Frustrating spins 5/2 on a singly bridged pair of triangles

All 6 sites have spin s = 5/2. H = Σ J Sᵢ·Sⱼ over 7 bonds:
J = 2 on 1–2, 2–3, 4–5, 4–6
J = 1 on 3–4
J = x on 1–3, 5–6
As x rises from 0, bound the first point x* at which the ground state's total spin changes.

Bounds are rounded outwards (lower ones down, upper ones up), and the intercepts and slopes of the states' lines are rounded up. Percentages come from the printed bounds.

Write H = A + xB. For x ≤ 0, Lieb–Mattis applies to the sublattices {1,3,5,6} and {2,4}, of spins 4×5/2 = 10 and 2×5/2 = 5, so S = 5. Let E be the lowest energy with S = 5, and F that of the other 15 sectors. Certified diagonalization (0.7 s) gives, at x = 0:
S | multiplets | energy ≥ | slope ⟨B⟩ ≤
1 | 315 | −56.830 | 11.767
2 | 475 | −58.898 | 11.474
3 | 575 | −61.036 | 11.524
4 | 609 | −63.133 | 11.872
5 | 581 | −65.155 | 12.429
6 | 505 | −58.532 | 12.420
7 | 405 | −50.487 | 12.411
8 | 300 | −41.258 | 12.389
The 8 sectors left out have energy ≥ −55.195.

Split B into solvable pieces:
  S₁·S₃ ≥ −(5/2)×(5/2 + 1) = −8.75
  S₅·S₆ ≥ −(5/2)×(5/2 + 1) = −8.75
So B ≥ −8.75 − 8.75 = −17.5. By Weyl, F ≥ −63.133 − 17.5x while E's state at x = 0 gives E ≤ −65.154 + 12.429x, so x* ≥ 2.021/29.929 ≥ 0.0675.

E and F are concave, so they lie above their chords and below their states' lines ⟨A⟩ + x⟨B⟩. The spin holds while one of E's lines is under F's chords, and has changed once one of F's lines is under E's chords. A coarse scan first finds the spin changed at x = 1.5, so start there.
x = 1.5: E ≥ −46.617 with line −64.944 + 12.219x, and F ≥ −52.729 (S = 1) with line −45.222 − 5.004x.
  −65.154 + 12.429x minus F's chord is −2.021 at 0 and 6.2185 at 1.5, so x* ≥ 1.5×2.021/8.2395 ≥ 0.36.
  −45.222 − 5.004x minus E's chord is 19.933 at 0 and −6.111 at 1.5, so x* ≤ 1.5×19.933/26.044 ≤ 1.15.
x = 0.8: E ≥ −55.233 with line −65.127 + 12.369x, and F ≥ −54.419 (S = 4) with line −61.912 + 9.369x.
  [0, 0.8] is safe: at worst, at 0.8, −55.231 < −54.419.
  −65.127 + 12.369x minus F's chord is −0.8128 at 0.8 and 6.1555 at 1.5, so x* ≥ 0.8 + 0.7×0.8128/6.9683 ≥ 0.88.
  −61.912 + 9.369x minus E's chord is 0.8162 at 0.8 and −1.2415 at 1.5, so x* ≤ 0.8 + 0.7×0.8162/2.0577 ≤ 1.08.
x = 1.2: E ≥ −50.297 with line −65.062 + 12.306x, and F ≥ −51.905 (S = 3) with line −55.413 + 2.925x.
  −65.127 + 12.369x minus F's chord is −0.8128 at 0.8 and 1.6208 at 1.2, so x* ≥ 0.8 + 0.4×0.8128/2.4336 ≥ 0.933.
  −55.413 + 2.925x minus E's chord is 2.16 at 0.8 and −1.606 at 1.2, so x* ≤ 0.8 + 0.4×2.16/3.766 ≤ 1.030.
x = 1: E ≥ −52.762 with line −65.103 + 12.342x, and F ≥ −52.681 (S = 4) with line −59.962 + 7.283x.
  [0.8, 1] is safe: at worst, at 1, −52.761 < −52.681.
  −65.103 + 12.342x minus F's chord is −0.08 at 1 and 1.6124 at 1.2, so x* ≥ 1 + 0.2×0.08/1.6924 ≥ 1.0094.
  −59.962 + 7.283x minus E's chord is 0.083 at 1 and −0.9254 at 1.2, so x* ≤ 1 + 0.2×0.083/1.0084 ≤ 1.0165.
x = 1.02: E ≥ −52.5143 with line −65.0998 + 12.3389x, and F ≥ −52.5349 (S = 4) with line −59.9579 + 7.2776x.
  −65.103 + 12.342x minus F's chord is −0.08 at 1 and 0.02074 at 1.02, so x* ≥ 1 + 0.02×0.08/0.10074 ≥ 1.0158.
  −59.9579 + 7.2776x minus E's chord is 0.0817 at 1 and −0.020448 at 1.02, so x* ≤ 1 + 0.02×0.0817/0.102148 ≤ 1.0160.

So 1.0158 ≤ x* ≤ 1.0160. The width is 0.020% of the lower end, and Weyl's bound reached 6.6% of that end. To first order in x, S = 4 would cross at (−63.133 + 65.155)/(12.429 − 11.872) ≈ 3.63. Classical spins start to cant near 1.00. Further diagonalization finds a ground state with S = 4 at x = 1.02; S = 1 at x = 1.5; S = 0 at x = 2; S = 1 at x = 3; S = 2 at x = 5; S = 3 at x = 10.